Two bosons on a ring with a barrier

Two bosons (ħ = m = 1) move in the continuum on a ring of circumference 10, with −5 ≤ x ≤ 5, in the potential v(x) = 0.5χ[−0.5, 0.5], where χ is 1 on its interval and 0 elsewhere. They have the softened dipolar repulsion w(r) = 2/(r² + 1)^(3/2) along the chord r = (10/π)|sin(πΔx/10)|. E is the lowest level without flux. What does a flux Φ of half a quantum do?

Bounds, including those on w and one-particle levels, are rounded outwards (lower ones down, upper ones up). Tabulated gaps come from the printed numbers.

The lowest one-particle levels are:
Φ | orbital | free wavenumber | energy to first order in v | certified at least
0 | 1 | 0 | 0 + 0.050 | 0.028
0 | 2, 3 | ±(1/5)π | 0.197 + 0.050 ± 0.047 | 0.200, 0.286
0 | 4, 5 | ±(2/5)π | 0.790 + 0.050 ± 0.038 | 0.800, 0.884
½ | 1, 2 | ±(1/10)π | 0.049 + 0.050 ± 0.049 | 0.050, 0.119
Dropping w gives E ≥ 2 × 0.028 = 0.056, and w ≥ w(10/π) ≥ 0.053 raises that to 0.109.

A preliminary trial state gives E ≤ 0.27. Bazley's inequality w ≥ P[P(w + c)⁻¹P]⁻¹P − c holds for any projection P and shift c > 0. If P keeps the orbital products with energy under the cutoff 0.27 + c, all others stay at or above 0.27, and a finite matrix gives the bound. For the orbitals (1,1) alone, ⟨w⟩ ≈ 0.474 would become 1/3.574 − 0.1 ≈ 0.180 at c = 0.1. The cutoff 0.37 keeps (1,1), (1,2) and (1,3), where 1/(w + 0.1) ≈ [[3.574, 0, −0.805], [0, 2.280, 0], [−0.805, 0, 2.776]]. From unrounded entries and orbital energies, H becomes [[0.256, 0, 0.087], [0, 0.567, 0], [0.087, 0, 0.600]], which gives 0.235. The final trial state's main configurations in the first eight orbitals have these uncertified weights.
orbitals | energy | in that matrix's lowest state | in the final trial state
(1,1) | 2 × 0.028 = 0.056 | 0.9465 | 0.7337
(2,2) | 2 × 0.200 = 0.400 | left out | 0.1595
(1,3) | 0.028 + 0.286 = 0.314 | 0.0535 | 0.0620
(3,3) | 2 × 0.286 = 0.572 | left out | 0.0434
(2,4) | 0.200 + 0.800 = 1.000 | left out | 0.0004
(4,4) | 2 × 0.800 = 1.600 | left out | 0.0004
(5,5) | 2 × 0.884 = 1.768 | left out | 0.0003
all others | – | under 0.0005 | 0.0003

Rayleigh–Ritz gives upper bounds, and gaps are relative to w's effect, 0.207.
c | cutoff | states | lower | upper | gap | time
0.1 | 0.37 | 3 | 0.23 | 0.48 | 121% | 30 ms
0.7 | 0.97 | 8 | 0.2620 | 0.2654 | 1.6% | 30 ms
3 | 3.27 | 27 | 0.26329 | 0.26346 | 0.082% | 30 ms
10 | 10.27 | 86 | 0.2633263 | 0.2633297 | 0.0016% | 30 ms
At the fixed cutoff 3.27, c = 0.15 gives 0.262560, c = 1.5 gives 0.263183, c = 3 gives 0.263296 and c = 3.3 gives only the omitted states' 3.27 − 3.3 = −0.03. Altogether 0.2633263 ≤ E ≤ 0.2633297. Even without w, the enclosures of the orbital energies would leave a gap of 1.8×10⁻⁶.

The same method encloses the other state.
state | bound without w | main orbitals and weight | lower | upper | minus E
lowest level at Φ = ½ | 0.100 | (1,1), 52% | 0.3208716 | 0.3208738 | [0.0575419, 0.0575475]
The flux raises the ground state by between 0.0575419 and 0.0575475.

Other repulsions give:
w | ground state at Φ = 0 | at Φ = ½ | shift
0.2/(r² + 1)^(3/2) | [0.09866, 0.09867] | [0.15056, 0.15057] | [0.05189, 0.05191]
0.5/(r² + 1)^(3/2) | [0.14500, 0.14501] | [0.20320, 0.20321] | [0.05819, 0.05821]
1/(r² + 1)^(3/2) | [0.19669, 0.19671] | [0.25628, 0.25630] | [0.05957, 0.05961]
3/(r² + 1)^(3/2) | [0.31403, 0.31404] | [0.37002, 0.37003] | [0.05598, 0.05600]